Bottom of the lowest band, from local energies, in a tetragonal lattice with space group P4̄

A particle in the infinite continuum has H = −∇² + V, where

V = 0.8 C₁ − C₂ + 0.8 C₃ − C₄
C₁ = cos x + cos y
C₂ = cos z
C₃ = cos x sin z − cos y sin z
C₄ = sin x sin y sin z

The coordinates are the phases bᵢ·r of the cell's reciprocal basis, so ∇² = ∂x² + ∂y² + 1.5∂z², with energies in units of ħ²b₁²/2m. Reciprocal vectors G = (h, j, l) have integer entries, and |G|² = h² + j² + 1.5l². Bound the least energy E₀, which is measured from V's mean.

Bounds are rounded outwards (lower ones down, upper ones up). Percentages come from the printed numbers.

Term by term V ≥ −(0.8×2 + 1×1 + 0.8×2 + 1×1) = −5.2, and subdividing the cell proves V ≥ v = −2.61. To improve on E₀ ≥ −2.61, write H = (∇ + ∇S)†·(∇ + ∇S) + ε, with S real and periodic. Here ε = V + ∇²S − |∇S|² is the local energy of exp(−S). The first term is nonnegative and annihilates exp(−S), so min ε ≤ E₀ ≤ max ε (Barta).

Build S from C₁, C₂, C₃ and C₄. Each symmetrized wave C below has −∇²C = tC, so its coefficient in ∇Cᵢ·∇Cⱼ is that in CᵢCⱼ times (tᵢ + tⱼ − t)/2.

wave | t | size at most
C₁ | 1 | 2
C₂ | 1.5 | 1
C₃ | 2.5 | 2
C₄ | 3.5 | 1
C₅ = cos x cos y | 2 | 1
C₆ = cos x cos z + cos y cos z | 2.5 | 2
C₇ = cos 2x + cos 2y | 4 | 2
C₈ = cos(2x + y) + cos(x − 2y) | 5 | 2
C₉ = cos(2x − y) + cos(x + 2y) | 5 | 2
C₁₀ = cos 2x sin z − cos 2y sin z | 5.5 | 2
C₁₁ = cos 2z | 6 | 1
C₁₂ = cos(2x + y) sin z − cos(x − 2y) sin z | 6.5 | 2
C₁₃ = cos(2x − y) sin z − cos(x + 2y) sin z | 6.5 | 2
C₁₄ = cos x sin 2z − cos y sin 2z | 7 | 2
C₁₅ = cos 2x cos 2y | 8 | 1
C₁₆ = cos x cos y cos 2z | 8 | 1
C₁₇ = sin x sin y sin 2z | 8 | 1
C₁₈ = cos 2x cos 2z + cos 2y cos 2z | 10 | 2
C₁₉ = cos(2x + y) cos 2z + cos(x − 2y) cos 2z | 11 | 2
C₂₀ = cos(2x − y) cos 2z + cos(x + 2y) cos 2z | 11 | 2
C₂₁ = cos 2x cos 2y cos 2z | 14 | 1

C₁² = 1 + 2 C₅ + (1/2) C₇, so |∇C₁|² = 1 − (1/2) C₇
C₁C₂ = C₆, so ∇C₁·∇C₂ = 0
C₁C₃ = (1/2) C₁₀, so ∇C₁·∇C₃ = −(1/2) C₁₀
C₁C₄ = −(1/4) C₁₂ + (1/4) C₁₃, so ∇C₁·∇C₄ = (1/4) C₁₂ − (1/4) C₁₃
C₂² = 1/2 + (1/2) C₁₁, so |∇C₂|² = 3/4 − (3/4) C₁₁
C₂C₃ = (1/2) C₁₄, so ∇C₂·∇C₃ = −(3/4) C₁₄
C₂C₄ = (1/2) C₁₇, so ∇C₂·∇C₄ = −(3/4) C₁₇
C₃² = 1/2 − C₅ + (1/4) C₇ − (1/2) C₁₁ + C₁₆ − (1/4) C₁₈, so |∇C₃|² = 5/4 − (3/2) C₅ + (1/8) C₇ + (1/4) C₁₁ − (3/2) C₁₆ + (5/8) C₁₈
C₃C₄ = −(1/8) C₈ + (1/8) C₉ + (1/8) C₁₉ − (1/8) C₂₀, so ∇C₃·∇C₄ = −(1/16) C₈ + (1/16) C₉ − (5/16) C₁₉ + (5/16) C₂₀
C₄² = 1/8 − (1/8) C₇ − (1/8) C₁₁ + (1/8) C₁₅ + (1/8) C₁₈ − (1/8) C₂₁, so |∇C₄|² = 7/16 − (3/16) C₇ − (1/16) C₁₁ − (1/16) C₁₅ − (3/16) C₁₈ + (7/16) C₂₁

For S = s₁C₁ + s₂C₂ + s₃C₃ + s₄C₄, ε has mean −s₁² − 0.75 s₂² − 1.25 s₃² − 0.4375 s₄², and its terms include C₁ times 0.8 − s₁, C₂ times −1 − 1.5 s₂, C₃ times 0.8 − 2.5 s₃ and C₄ times −1 − 3.5 s₄.

The coefficients 0.8, −2/3, 0.32 and −2/7 would make ∇²S cancel V. Tuned for a term-by-term estimate, S = 0.2 C₁ − 0.16 C₂ + 0.31 C₃ − 0.28 C₄ gives
ε = −0.213625 + 0.6 C₁ − 0.76 C₂ + 0.025 C₃ − 0.02 C₄ + 0.14415 C₅ + 0.0226875 C₇ − 0.01085 C₈ + 0.01085 C₉ + 0.062 C₁₀ + 0.000075 C₁₁ + 0.028 C₁₂ − 0.028 C₁₃ − 0.0744 C₁₄ + 0.0049 C₁₅ + 0.14415 C₁₆ + 0.0672 C₁₇ − 0.0453625 C₁₈ − 0.05425 C₁₉ + 0.05425 C₂₀ − 0.0343 C₂₁.
The waves add up to at most 3.2061 in size, so E₀ ≥ −3.420, which is no better than v.

Tuned for the true minimum, S = 0.45 C₁ − 0.41 C₂ + 0.19 C₃ − 0.19 C₄ gives
ε = −0.38949375 + 0.35 C₁ − 0.385 C₂ + 0.325 C₃ − 0.335 C₄ + 0.05415 C₅ + 0.10350625 C₇ − 0.0045125 C₈ + 0.0045125 C₉ + 0.0855 C₁₀ + 0.11930625 C₁₁ + 0.04275 C₁₂ − 0.04275 C₁₃ − 0.11685 C₁₄ + 0.00225625 C₁₅ + 0.05415 C₁₆ + 0.11685 C₁₇ − 0.01579375 C₁₈ − 0.0225625 C₁₉ + 0.0225625 C₂₀ − 0.01579375 C₂₁.
Subdivision proves −1.168 ≤ ε ≤ 1.09 everywhere.

Since min ε is concave in S, it can be maximized numerically, and then proved by subdivision. The listed waves join S in order of their terms' sizes in the last ε above. The shortfall is measured from the upper end of −0.8772 ≤ E₀ ≤ −0.8771, which Ritz's method and a Schur complement give in 494 fully symmetric functions (the ground state is positive, so it has that symmetry).

waves in S | rounded coefficients of C₁, C₂, C₃, C₄ | E₀ ≥ | relative shortfall | time
C₁, C₂, C₃ and C₄ | 0.45, −0.40, 0.18, −0.19 | −1.168 | 33% | 0.1 s
+ C₇, C₁₄ | 0.53, −0.42, 0.23, −0.20 | −1.112 | 27% | 0.2 s
+ C₁₀, C₁₁, C₁₇ | 0.55, −0.52, 0.24, −0.22 | −1.015 | 16% | 0.7 s
+ C₅, C₁₂, C₁₃, C₁₆, C₁₉ | 0.59, −0.52, 0.24, −0.25 | −0.976 | 11% | 2.6 s
+ C₆, C₈, C₉, C₁₅, C₁₈, C₂₀, C₂₁ | 0.58, −0.51, 0.24, −0.24 | −0.950 | 8.3% | 0.6 s
+ 21 more from the previous row's ε | 0.63, −0.55, 0.26, −0.26 | −0.906 | 3.3% | 1.4 s

Add one wave to C₁, C₂, C₃ and C₄ and optimize again, for six of the 17 others. C₇ with a rounded coefficient of 0.024 gives E₀ ≥ −1.133 (removing 12% of the shortfall), C₁₀ with 0.011 gives −1.156 (4.1%), C₁₁ with 0.012 gives −1.150 (6.2%), C₁₂ with 0.0090 gives −1.145 (7.9%), C₁₄ with −0.021 gives −1.156 (4.1%) and C₁₇ with 0.014 gives −1.144 (8.3%).

Second-order perturbation theory gives −0.8²×1/1 − 1²×(1/2)/1.5 − 0.8²×(1/2)/2.5 − 1²×(1/8)/3.5 ≈ −1.137, which is provably too low, by about 30% of |E₀|.